Bounds from closed walks for the mass-imbalanced Hubbard model on the sodalite net at n = 1

Spin-½ electrons move on an infinite three-dimensional lattice with sites A, B, C, D, E and F in each cell. Each cell's bonds, with the far end's cell offset in brackets, are A–B, A–C, B–D, C–E, D–F, E–F, A–E(1,0,0), B–F(1,0,0), C–B(0,1,0), E–D(0,1,0), D–A(0,0,1), F–C(0,0,1). Each site has four bonds.

  H = Σ_bonds [−t↑ T↑_ij − t↓ T↓_ij] + Σ_sites U d_i,

with T↑_ij = c†_i↑ c_j↑ + h.c., T↓_ij = c†_i↓ c_j↓ + h.c., n_i = n_i↑ + n_i↓ and d_i = n_i↑ n_i↓. Here t↑ = 1, t↓ = 0.2 and U = 8. There is n = 1 electron per site, with any magnetization, and e is the ground-state energy per site. What do closed walks prove about e and ⟨d⟩?

Bounds are rounded outwards (lower ones down, upper ones up). Gaps come from the printed bounds, as does the percentage after “at least”, which is rounded down.

The Langer–Mattis bound. The lattice is bipartite, so averaging over particle–hole conjugation makes every ⟨n_iσ⟩ = ½. Then b_iσ = (2n_i,−σ − 1)c_iσ has {b, b†} = 1 and ⟨{c, b†}⟩ = 0, so c and b obey Pauli's principle as two orbitals would. Since d = (c†b + b†c)/4 + n_σ/2, H is quadratic in them apart from U/4 per site, and a level ε of the spin-up hopping matrix gives the block [[ε, 5/3], [5/3, 0]] for spin up and 0.2 times that for spin down, with U shared in the ratio of the hoppings. Filling the negative levels gives
  e ≥ 2 − avg √(0.36ε² + 4),
where avg is the mean over that matrix's spectrum. Freezing the down spins on either sublattice, with equal probability, puts the up spins in a staggered potential ±4, so
  e ≤ 2 − avg √(0.25ε² + 4).

At wave vector k the levels solve ε⁶ − 12ε⁴ + (4 cos k₁ + 4 cos k₂ + 4 cos k₃ + 4 cos(k₁ + k₂ + k₃))ε³ + (24 − 8 cos(k₁ + k₂) − 8 cos(k₁ + k₃) − 8 cos(k₂ + k₃))ε² − 8 + 2 cos 2k₁ + 8 cos(k₁ + k₂) + 8 cos(k₁ + k₃) − 4 cos(k₁ − k₃) − 4 cos(k₁ − k₂) + 2 cos 2k₂ + 8 cos(k₂ + k₃) − 4 cos(k₂ − k₃) + 2 cos 2k₃ − 4 cos(2k₁ + k₂ + k₃) − 4 cos(k₁ + 2k₂ + k₃) − 4 cos(k₁ + k₂ + 2k₃) + 2 cos(2k₁ + 2k₂ + 2k₃) = 0. Let w count the walks of j steps to each site. Then Σw², averaged over the start, is M_2j = avg ε^2j.
  From A (and likewise B, C, D, E and F), by j:
    1: 1 on D(0,0,−1), B, C, E(1,0,0). Σw² = 4.
    2: 4 on A; 2 on F(0,0,−1), F(1,0,0); 1 on E(0,−1,−1), C(0,−1,0), B(0,0,−1), D, E, B(0,1,0), C(1,0,0), D(1,1,0). Σw² = 32.
    3: 8 on 4 sites; 2 on 12 sites; 1 on 8 sites. Σw² = 312.
    4: 32 on A; 20 on F(0,0,−1), F(1,0,0); 13 on 8 sites; 4 on A(−1,0,−1), A(1,0,1); 3 on 16 sites; 2 on 8 sites; 1 on 8 sites. Σw² = 3392.
    5: 78 on 4 sites; 32 on 4 sites; 30 on 8 sites; 20 on 8 sites; 6 on 4 sites; 5 on 8 sites; 4 on 16 sites; 3 on 16 sites; 1 on 8 sites. Σw² = 39584.
    6: 312 on A; 216 on F(0,0,−1), F(1,0,0); 160 on 8 sites; 68 on A(−1,0,−1), A(1,0,1); 60 on 16 sites; 44 on 4 sites; 40 on 4 sites; 28 on 8 sites; 16 on 4 sites; 8 on 18 sites; 6 on 12 sites; 4 on 32 sites; 1 on 8 sites. Σw² = 485848.
So M_2 = 4, M_4 = 32, M_6 = 312, M_8 = 3392, M_10 = 39584 and M_12 = 485848.

In x = ε², the square root has negative even derivatives and positive odd ones. So Gauss's quadrature overestimates its mean, and Radau's, with an extra node at x = 0, underestimates it.
  One Gauss node, at M_2: e ≥ 2 − √(0.36 × 4 + 4) ≥ −0.3324.
  One Radau node, at M_4/M_2 = 8 with weight M_2²/M_4 = 0.5: 2 − (0.5) × 2 − (0.5)√(0.25 × 8 + 4) gives e ≤ −0.2247.
More nodes are zeros of the orthogonal polynomials P_(j+1) = εP_j − a_j P_(j−1), with a_j = 4, 4, 3.5, 4.5, 76/21, 3685/798. Each sum is of weight × square root, and its bound is certified from unrounded values.
  Gauss, to M_6: 2x² − 23x + 28 = 0 at 1.38394 and 10.11606; 0.70041 × 2.12090 + 0.29959 × 2.76438 ≈ 2.31368, so e ≥ −0.3137.
  Radau, to M_8: x² − 16x + 50 = 0 at 4.25834 and 11.74166; 0.36000 × 2.00000 + 0.46967 × 2.25046 + 0.17033 × 2.63352 ≈ 2.22554, so e ≤ −0.2255.
  Gauss, to M_10: 21x³ − 412x² + 1924x − 1064 = 0 at 0.63711, 6.24242 and 12.73951; 0.52475 × 2.05654 + 0.36767 × 2.49945 + 0.10758 × 2.93023 ≈ 2.31338, so e ≥ −0.3134.
  Radau, to M_12: 266x³ − 6447x² + 44024x − 74894 = 0 at 2.55882, 8.10943 and 13.56859; 0.29522 × 2.00000 + 0.37371 × 2.15400 + 0.26533 × 2.45507 + 0.06574 × 2.71885 ≈ 2.22555, so e ≤ −0.2255.
Walks of 16, 24 or 32 steps give −0.3134 ≤ e ≤ −0.2255, in 0.1 s. By Radau's rule the lower formula is at most −0.3133.

Anderson's bound instead spreads one cell of H − μN over equivalent terms of an operator h on the sites A000 B000 C100 E100 F100 D110, numbered from 1, and takes its lowest level over all particle numbers. Sites are named by position, so B100 is site B of cell (1,0,0). The best weights, at μ = 4.02, round to
  h = −0.24(T↓_12 + T↓_25)/2 − 1.24(T↓_14 + T↓_45)/2 − 0.92(T↓_34 + T↓_46)/2 − 0.4(T↑_12 + T↑_25)/2 − 6.06(T↑_14 + T↑_45)/2 − 5.54(T↑_34 + T↑_46)/2 + 5.19(d_1 + d_5)/2 + 0.14 d_2 + 1.57(d_3 + d_6)/2 + 41.1 d_4 − 2.63(n_1 + n_5)/2 − 0.09 n_2 − 0.83(n_3 + n_6)/2 − 20.57 n_4.
With 0, 1, 2, … electrons the lowest levels are about 0.00, −22.16, −23.77, −24.94, −25.46, −25.83, −25.940, −25.87, −25.55, −25.07, −23.94, −22.36, −0.24. The proved minimum gives e ≥ [−25.9399 + 4.02 × 6]/6 ≥ −0.3034.
Below, U varies, and the best bounds' gap is relative to |upper bound|. The upper bound is the better of the frozen state and a staggered Fermi sea.
U | Langer–Mattis | cluster | upper bound | gap
2 | −0.6756 | −0.7996 | −0.5524 | 22%
4 | −0.4982 | −0.5503 | −0.3732 | 33%
8 | −0.3134 | −0.3034 | −0.2255 | 35%
16 | −0.1727 | −0.1483 | −0.1213 | 22%
32 | −0.0891 | −0.0716 | −0.0620 | 15%
The cluster is better at U = 8, 16 and 32. At large U the two formulas tend to −2.88/|U| and −2/|U|.

At U = 8, a Hartree–Fock state in a doubled cell (local spins up to 0.47, hardly any net spin, densities that differ by up to 0.09 on equivalent sites) improves the upper bound to −0.2344, so at least 10% of the gap between the two 32-step bounds lies on the upper side. Thus −0.3034 ≤ e ≤ −0.2344. The lower bound comes from the cluster, as worked above. Since e is concave in U with slope ⟨d⟩, the chord to U = 16 gives ⟨d⟩ ≥ (−0.1483 + 0.2344)/8 ≥ 0.010, and that to U = 4 gives ⟨d⟩ ≤ (−0.2344 + 0.4982)/4 ≤ 0.066. Uncertified, the lower formula's slope is 0.031, and the best trial state has 0.025.